Bottom of the lowest band, from local energies, in a tetragonal lattice with space group P4̄n2

A particle in the infinite continuum has H = −∇² + V, where

V = −0.6 C₁ − C₂ − 1.5 C₃
C₁ = cos x cos z + cos y cos z
C₂ = cos x sin z − cos y sin z
C₃ = sin x sin y sin z

The coordinates are the phases bᵢ·r of the cell's reciprocal basis, so ∇² = ∂x² + ∂y² + 0.75∂z², with energies in units of ħ²b₁²/2m. Reciprocal vectors G = (h, j, l) have integer entries, and |G|² = h² + j² + 0.75l². Bound the least energy E₀, which is measured from V's mean.

Bounds are rounded outwards (lower ones down, upper ones up). Percentages come from the printed numbers.

Term by term V ≥ −(0.6×2 + 1×2 + 1.5×1) = −4.7, and subdividing the cell proves V ≥ v = −2.17. To improve on E₀ ≥ −2.17, write H = (∇ + ∇S)†·(∇ + ∇S) + ε, with S real and periodic. Here ε = V + ∇²S − |∇S|² is the local energy of exp(−S). The first term is nonnegative and annihilates exp(−S), so min ε ≤ E₀ ≤ max ε (Barta).

Build S from C₁, C₂ and C₃. Each symmetrized wave C below has −∇²C = tC, so its coefficient in ∇Cᵢ·∇Cⱼ is that in CᵢCⱼ times (tᵢ + tⱼ − t)/2.

wave | t | size at most
C₁ | 1.75 | 2
C₂ | 1.75 | 2
C₃ | 2.75 | 1
C₄ = cos x cos y | 2 | 1
C₅ = cos 2z | 3 | 1
C₆ = cos 2x + cos 2y | 4 | 2
C₇ = sin 2x sin y − sin x sin 2y | 5 | 2
C₈ = cos x cos y cos 2z | 5 | 1
C₉ = cos 2x cos 2z + cos 2y cos 2z | 7 | 2
C₁₀ = cos 2x sin 2z − cos 2y sin 2z | 7 | 2
C₁₁ = cos 2x cos 2y | 8 | 1
C₁₂ = sin 2x sin y cos 2z − sin x sin 2y cos 2z | 8 | 2
C₁₃ = sin 2x sin y sin 2z + sin x sin 2y sin 2z | 8 | 2
C₁₄ = cos 2x cos 2y cos 2z | 11 | 1

C₁² = 1/2 + C₄ + (1/2) C₅ + (1/4) C₆ + C₈ + (1/4) C₉, so |∇C₁|² = 7/8 + (3/4) C₄ + (1/8) C₅ − (1/16) C₆ − (3/4) C₈ − (7/16) C₉
C₁C₂ = (1/4) C₁₀, so ∇C₁·∇C₂ = −(7/16) C₁₀
C₁C₃ = (1/4) C₁₃, so ∇C₁·∇C₃ = −(7/16) C₁₃
C₂² = 1/2 − C₄ − (1/2) C₅ + (1/4) C₆ + C₈ − (1/4) C₉, so |∇C₂|² = 7/8 − (3/4) C₄ − (1/8) C₅ − (1/16) C₆ − (3/4) C₈ + (7/16) C₉
C₂C₃ = (1/4) C₇ − (1/4) C₁₂, so ∇C₂·∇C₃ = −(1/16) C₇ + (7/16) C₁₂
C₃² = 1/8 − (1/8) C₅ − (1/8) C₆ + (1/8) C₉ + (1/8) C₁₁ − (1/8) C₁₄, so |∇C₃|² = 11/32 − (5/32) C₅ − (3/32) C₆ − (3/32) C₉ − (5/32) C₁₁ + (11/32) C₁₄

For S = s₁C₁ + s₂C₂ + s₃C₃, ε has mean −0.875 s₁² − 0.875 s₂² − 0.34375 s₃², and its terms include C₁ times −0.6 − 1.75 s₁, C₂ times −1 − 1.75 s₂ and C₃ times −1.5 − 2.75 s₃.

The coefficients −12/35, −4/7 and −6/11 would make ∇²S cancel V. Tuned for a term-by-term estimate, S = −0.34 C₁ − 0.41 C₂ − 0.51 C₃ gives
ε = −0.337646875 − 0.005 C₁ − 0.2825 C₂ − 0.0975 C₃ + 0.039375 C₄ + 0.047203125 C₅ + 0.042115625 C₆ + 0.0261375 C₇ + 0.212775 C₈ + 0.001415625 C₉ + 0.121975 C₁₀ + 0.040640625 C₁₁ − 0.1829625 C₁₂ + 0.151725 C₁₃ − 0.089409375 C₁₄.
The waves add up to at most 2.1546 in size, so E₀ ≥ −2.493, which is no better than v.

Tuned for the true minimum, S = −0.2 C₁ − 0.41 C₂ − 0.41 C₃ gives
ε = −0.239871875 − 0.25 C₁ − 0.2825 C₂ − 0.3725 C₃ + 0.096075 C₄ + 0.042278125 C₅ + 0.028765625 C₆ + 0.0210125 C₇ + 0.156075 C₈ − 0.040284375 C₉ + 0.07175 C₁₀ + 0.026265625 C₁₁ − 0.1470875 C₁₂ + 0.07175 C₁₃ − 0.057784375 C₁₄.
At (π/2, π/2, π/2), ε ≈ −0.709, and subdivision proves −0.716 ≤ ε ≤ 0.59 everywhere.

Since min ε is concave in S, it can be maximized numerically, and then proved by subdivision. The listed waves join S in order of their terms' sizes in the last ε above. The shortfall is measured from the upper end of −0.4461 ≤ E₀ ≤ −0.4460, which Ritz's method and a Schur complement give in 575 fully symmetric functions (the ground state is positive, so it has that symmetry).

waves in S | rounded coefficients of C₁, C₂, C₃ | E₀ ≥ | relative shortfall | time
C₁, C₂ and C₃ | −0.20, −0.41, −0.41 | −0.715 | 60% | 0.1 s
+ C₈, C₁₂ | −0.20, −0.49, −0.48 | −0.625 | 40% | 0.9 s
+ C₄, C₁₀, C₁₃ | −0.21, −0.50, −0.48 | −0.611 | 37% | 1.6 s
+ C₅, C₆, C₇, C₉, C₁₁, C₁₄ | −0.23, −0.51, −0.50 | −0.505 | 13% | 0.6 s
+ 14 more from the previous row's ε | −0.27, −0.53, −0.52 | −0.475 | 6.5% | 0.95 s

Add one wave to C₁, C₂ and C₃ and optimize again, for six of the eleven others. C₄ with a rounded coefficient of 0.039 gives E₀ ≥ −0.708 (removing 2.6% of the shortfall), C₈ with −0.0085 gives −0.704 (4.1%), C₉ with −0.0084 gives −0.680 (13%) and C₁₂ with −0.0072 gives −0.664 (19%). C₁₀ and C₁₃ each remove little or nothing.

Second-order perturbation theory gives −0.6²×(1/2)/1.75 − 1²×(1/2)/1.75 − 1.5²×(1/8)/2.75 ≈ −0.4908, which is provably too low, by about 10% of |E₀|.